Three different atoms in a one-dimensional trap

Atoms A, B and C of masses 2, 1 and 3 move on a continuous line, each in a harmonic trap with ħ = ω = 1. Pairs repel by gδ(x − x′), with g(AB) = 5, g(AC) = 1 and g(BC) = 2. E is the second level of even parity of the internal motion, without the centre of mass's ½.

Bounds are rounded outwards (lower ones down, upper ones up). Gaps come from the printed numbers.

In mass-scaled coordinates this is a plane oscillator, where a pair of reduced mass μ makes a δ line of strength γ = g√μ: 5√(2/3) = 4.0825 for AB, 1√(6/5) = 1.0954 for AC and 2√(3/4) = 1.7321 for BC. Each ordering fills a wedge of angle φ, with cos²φ = (2/3) × (6/5)/2² = 1/5 (63.43°) for BAC, cos²φ = (2/3) × (3/4)/1² = 1/2 (45.00°) for ABC and cos²φ = (6/5) × (3/4)/3² = 1/10 (71.57°) for ACB. Free levels are 1, 3, 3, 3, 5, 5, 5, 5, …, and hard cores on all three pairs give 1 + 180°/63.43° in BAC, so 3 ≤ E ≤ 3.838.

In the free states with (2, 0), (1, 1) and (0, 2) quanta along and across AB, √π V = 4.0825 × [[1, 0, 0], [0, 0, 0], [0, 0, 1/2]] + 1.0954 × [[9/25, −0.1131, 6/25], [−0.1131, 12/25, 0.3960], [6/25, 0.3960, 33/50]] + 1.7321 × [[3/8, −0.1768, 3/8], [−0.1768, 3/4, −0.1768], [3/8, −0.1768, 3/8]] ≈ [[5.126, −0.430, 0.912], [−0.430, 1.825, 0.128], [0.912, 0.128, 3.414]], with eigenvalues 1.729, 3.083 and 5.553, so first order estimates 3 + 1.729/√π = 3.975, beyond even the hard-core value.

Weinstein weakens each line by letting it act on only n Hermite modes. With G their free resolvent, each negative eigenvalue of 1/γ + G(ε) is a level lifted above ε. Take ε = 3.18 and the mode exp(−x²/2), which leaves 2.68 for the motion across. On one line G = Γ(−1.09)/2Γ(−0.59) = −1.4747. Between lines √π G = Σⱼ C(2j, j) 4⁻ʲ cos²ʲφ/(2j + 1 − ε):
AB and AC: −1/2.18 − (1/10)/0.18 + (3/200)/1.82 + (1/400)/3.82 + (7/16000)/5.82 + …, so the whole series gives G = −0.5672
AB and BC: −1/2.18 − (1/4)/0.18 + (3/32)/1.82 + (5/128)/3.82 + (35/2048)/5.82 + …, so G = −1.0050
AC and BC: −1/2.18 − (1/20)/0.18 + (3/800)/1.82 + (1/3200)/3.82 + 2.73×10⁻⁵/5.82 + …, so G = −0.4143.
On AB, AC and BC, 1/γ + G = [[0.2449 − 1.4747, −0.5672, −1.0050], [−0.5672, 0.9129 − 1.4747, −0.4143], [−1.0050, −0.4143, 0.5774 − 1.4747]], with eigenvalues −2.36, −0.297 and −0.036. Of four free levels under 3.18, one can stay, so E ≥ 3.18. At 3.23, [[−0.879, −0.493, −0.828], [−0.493, −0.211, −0.374], [−0.828, −0.374, −0.546]] lifts one of four, too few.

Rayleigh–Ritz with polynomials in each wedge's polar coordinates gives upper bounds. Gaps are relative to the shift from 3, about 0.462.
n | trial functions | lower | upper | gap | time
1 | hard cores | 3.18 | 3.84 | 143% | 0.12 s
2 | 19 | 3.461 | 3.487 | 5.6% | 0.14 s
4 | 61 | 3.462251 | 3.462321 | 0.015% | 0.17 s
8 | 127 | 3.4622933 | 3.4623007 | 0.0016% | 0.24 s
16 | 271 | 3.4622987 | 3.4623005 | 0.00039% | 0.41 s
32 | 433 | 3.46229997 | 3.46230049 | 0.00011% | 1.3 s
So 3.46229997 ≤ E ≤ 3.46230049. Eight modes give 3.100 without AB (whose trial ⟨V⟩ is 0.064), 3.410 without AC (whose trial ⟨V⟩ is 0.040) and 3.242 without BC (whose trial ⟨V⟩ is 0.088).

The same methods enclose the other low levels of this symmetry.
level | free | bounds (lower at n = 8) | all cores hard
lowest | 1 | [2.5143, 2.5156] | 1 + 180°/71.57° ≈ 3.515 in ACB
third | 3 | [4.05926, 4.05944] | 1 + 180°/45.00° ≈ 5.000 in ABC
fourth | 3 | [4.3924, 4.3961] | 3 + 180°/71.57° ≈ 5.515 in ACB
fifth | 5 | [5.262077, 5.262091] | 3 + 180°/63.43° ≈ 5.838 in BAC
sixth | 5 | [5.436109, 5.436138] | 1 + 360°/71.57° ≈ 6.030 in ACB

Scaling all couplings:
g(AB), g(AC), g(BC) | lower at n = 16 | upper
0.5, 0.1, 0.2 | 3.0897632 | 3.0897633
2.5, 0.5, 1 | 3.3234829 | 3.3234834
10, 2, 4 | 3.5805078 | 3.5805120
50, 10, 20 | 3.7523496 | 3.7523542